Bound states of a network with eleven attractive vertices and one lead

The wires are AC, AD, BE, CE, DL, EG, FI, GH, KL, KM of length 1; AB, CF, HJ, IK, JM of length 2. A half-infinite lead starts at D. A continuous ψ has the energy ∫ψ′² + Σαψ(vertex)², with α = −1 at A, B, C, D, F, G, H, I, J, L and M; α = 0 at E and K. Count the levels λ = −κ² below the continuum, and bound them.

Bounds on λ and κ are rounded outwards (lower ones down, upper ones up), and for the supersolution κ coth κℓ is rounded down and κ/sinh κℓ up. Percentages and factors come from the printed bounds, and are rounded up.

For given vertex values, named after the vertices, the least energy is approached with ψ linear on the wires and nearly constant on the leads:

3A²/2 + B²/2 + 3C²/2 + D² + 3E² + F²/2 + G² + H²/2 + I²/2 + 5K²/2 + L² + M²/2 − AB − 2AC − 2AD − 2BE − 2CE − CF − 2DL − 2EG − 2FI − 2GH − HJ − IK − JM − 2KL − 2KM
= (1/2)(B − A − 2E)² + (D − A − L)² + (1/2)(F − C − 2I)² + (G − E − H)² − (1/2)(H + 2E + J)² − (3/2)(I + 2C/3 + K/3)² + (1/2)(J + 2E − M)² + (5/3)(C − 3A/5 − 3E/5 + K/5)² − (3/5)(A + 8E/3 − K/3 + 5L/3)² + (5/3)(L + 8E/5 − 4K/5)² − (3/5)(E − 3K − 5M/3)² + 7(K + 2M/7)² + (23/21)M².

With four negative squares, there are exactly four negative levels.

Cutting every wire at its midpoint lowers all levels, and forcing ψ = 0 at a vertex's neighbours raises the lowest. Either way, each attractive vertex is left at the centre of a star, whose κ solves one equation.

vertex | cut star | pinned star
A, C | κ[2 tanh(κ/2) + tanh(κ)] = 1, κ ≤ 0.745 | unbound: Σ1/ℓ = 5/2 ≥ 1
B, F, H, I, M | κ[tanh(κ/2) + tanh(κ)] = 1, κ ≤ 0.888 | unbound: Σ1/ℓ = 3/2 ≥ 1
D | κ[1 + 2 tanh(κ/2)] = 1, κ ≤ 0.624 | unbound: Σ1/ℓ = 2 ≥ 1
G, L | κ[2 tanh(κ/2)] = 1, κ ≤ 1.044 | unbound: Σ1/ℓ = 2 ≥ 1
J | κ[2 tanh(κ)] = 1, κ ≤ 0.772 | unbound: Σ1/ℓ = 1 ≥ 1

So λ₁ ≥ −1.09. No pinned star binds, though the network does.

For given vertex values, the least energy plus κ²∫ψ² is a quadratic form. Its matrix Q has the diagonal α + κ×(leads) + Σκ coth κℓ and the off-diagonals −κ/sinh κℓ. At κ = 0.81, (κ coth κℓ, κ/sinh κℓ) is (1.209, 0.899) for ℓ = 1; (0.876, 0.334) for ℓ = 2. Rounded down and applied to (20, 27, 24, 17, 25, 39, 49, 52, 38, 35, 17, 22, 25), Q gives

A: 2.294×20 − 0.334×27 − 0.899×(24 + 17) = 0.003
B: 1.085×27 − 0.334×20 − 0.899×25 = 0.14
C: 2.294×24 − 0.899×(20 + 25) − 0.334×39 = 1.575
D: 2.228×17 − 0.899×(20 + 22) = 0.118
E: 3.627×25 − 0.899×(27 + 24 + 49) = 0.775
F: 1.085×39 − 0.334×24 − 0.899×38 = 0.137
G: 1.418×49 − 0.899×(25 + 52) = 0.259
H: 1.085×52 − 0.899×49 − 0.334×35 = 0.679
I: 1.085×38 − 0.899×39 − 0.334×17 = 0.491
J: 0.752×35 − 0.334×(52 + 25) = 0.602
K: 3.294×17 − 0.334×38 − 0.899×(22 + 25) = 1.053
L: 1.418×22 − 0.899×(17 + 17) = 0.63
M: 1.085×25 − 0.334×35 − 0.899×17 = 0.152

Such a positive vector with no negative row (a supersolution) makes Q positive semidefinite, so λ₁ ≥ −0.6561. In general Q has one negative pivot for each level below −κ². Take the pivots from A to M.

At κ = 0.802 they are 2.28, 1.03, 1.91, 1.77, 2.23, 0.997, 1.04, 0.297, 0.246, 0.340, 2.80, 0.528, 0.028, and at 0.801 the negative one is M's −0.011, so −0.6433 ≤ λ₁ ≤ −0.6416.
At κ = 0.723 they are 2.14, 0.916, 1.73, 1.54, 1.81, 0.862, 0.852, −0.012, 1.68, 0.477, 1.32, 0.054, 0.664, and at 0.722 the negative ones are H's −0.017 and L's −0.051, so −0.5228 ≤ λ₂ ≤ −0.5212.
At κ = 0.57 they are 1.91, 0.720, 1.39, 1.06, 0.509, 0.246, −3.56, 1.06, −0.498, 0.474, 3.08, 0.118, 0.0023, and at 0.569 the negative ones are G's −4.0, I's −0.50 and M's −0.0051, so −0.3249 ≤ λ₃ ≤ −0.3237.
At κ = 0.546 they are 1.88, 0.691, 1.33, 0.972, 0.179, −0.901, 4.72, 0.590, −0.644, 0.348, 2.94, −0.096, 0.0076, and at 0.545 the negative ones are F's −1.1, I's −0.65, L's −0.11 and M's −0.0044, so −0.2982 ≤ λ₄ ≤ −0.2970.

Against those upper bounds, κ² of the deepest cut stars overstates the binding energies by at most 70%, a factor of 2.1, a factor of 2.5 and a factor of 2.7, and the supersolution, with κ set just above the numerical ground state's, overstates the first by at most 2.3%.

With R the inverse of the zero-energy form's matrix, changing one α by −1/Rᵥᵥ makes that form singular, and a level passes through zero.

vertex | α | Rᵥᵥ | the count becomes
A | −1 | 5/23 | 5 for α < −28/5
B | −1 | 51/23 | 5 for α < −74/51 ≈ −1.45
C | −1 | 14/23 | 5 for α < −37/14 ≈ −2.64
D | −1 | 7/23 | 5 for α < −30/7 ≈ −4.29
E | 0 | 5/23 | 5 for α < −23/5
F | −1 | −12/23 | 3 for α ≥ 11/12 ≈ 0.917
G | −1 | 15/23 | 5 for α < −38/15 ≈ −2.53
H | −1 | 21/23 | 5 for α < −44/21 ≈ −2.10
I | −1 | −9/23 | 3 for α ≥ 14/9 ≈ 1.56
J | −1 | 19/23 | 5 for α < −42/19 ≈ −2.21
K | 0 | 5/23 | 5 for α < −23/5
L | −1 | 17/23 | 5 for α < −40/17 ≈ −2.35
M | −1 | 21/23 | 5 for α < −44/21 ≈ −2.10